Onsager's bound for 40 ions in a round harmonic trap

40 classical point ions move in three dimensions: 15 of kind A (charge q = 1, stiffness s = 1) and 25 of kind B (charge q = 2, stiffness s = 6). A pair at distance r has the energy qq′/r, and the trap gives each particle qsρ²/2, where ρ is its distance from the centre. A charge 10 of the same sign is fixed at the centre. Enclose the lowest energy E₀.

Bounds are rounded outwards (lower ones down, upper ones up). Percentage gaps come from the printed bounds.

Onsager's idea is to smear each charge over a ball of radius a. By Newton's theorem that can only lower the repulsions, and it adds the self-energy 3q²/(5a). The result is a charged fluid, whose energy is convex in its density, so it can't lie below the fluid's equilibrium.

The fluid. A layer that encloses the charge y balances at ρ³ = y/s, and adds (3/2)(sy²)^(1/3) per unit charge, whose integral is 0.9(sy⁵)^(1/3). Stiffer kinds lie inside, with empty gaps between them.
kind | y | ρ | energy
B | 10 to 60 | 1.186 to 2.154 | 1427.966
A | 60 to 75 | 3.915 to 4.217 | 372.837
The total is 1800.803.

Smearing also raises a particle's trap energy by (3/10)qsa². The two costs are least at a³ = q/s, when the ball has the fluid's density, and then total 0.9q²/a. The table uses the unrounded a.
kind | a | cost each | cost in all
A | 1 | 0.9 | 13.500
B | 0.6934 | 5.1921 | 129.803
Subtracting 143.303 gives E₀ ≥ 1657.50.

The best of 300 numerical descents gives 1657.50 ≤ E₀ ≤ 1666.43. Its particles lie at these ρ:
kind | fluid | crystal | 2a | median distance to the nearest particle of any kind
A | 3.91–4.22 | 15 at 4.03 | 2.00 | 2.53
B | 1.19–2.15 | 25 at 1.70–1.71 | 1.39 | 1.19

Overlapping balls account for 1.3% of the gap (uncertified, from unrounded values): 59 BB pairs within 1.39, the closest at 1.15. The rest is the smeared crystal's energy above the fluid's. Relative to the correlation energy, 134.4, by which the crystal undercuts the 1800.803 of the fluid, the gap is 6.6%. Other shapes, each at its best size, do no better:
smearing | lower bound | gap
hollow spheres | 1650.3 | 12%
Gaussian clouds | 1652.6 | 10%
balls of one radius, 0.715 | 1655.9 | 7.8%

By the virial theorem the trap holds a third of E₀, so in any ground state its energy is between 552.50 and 555.48.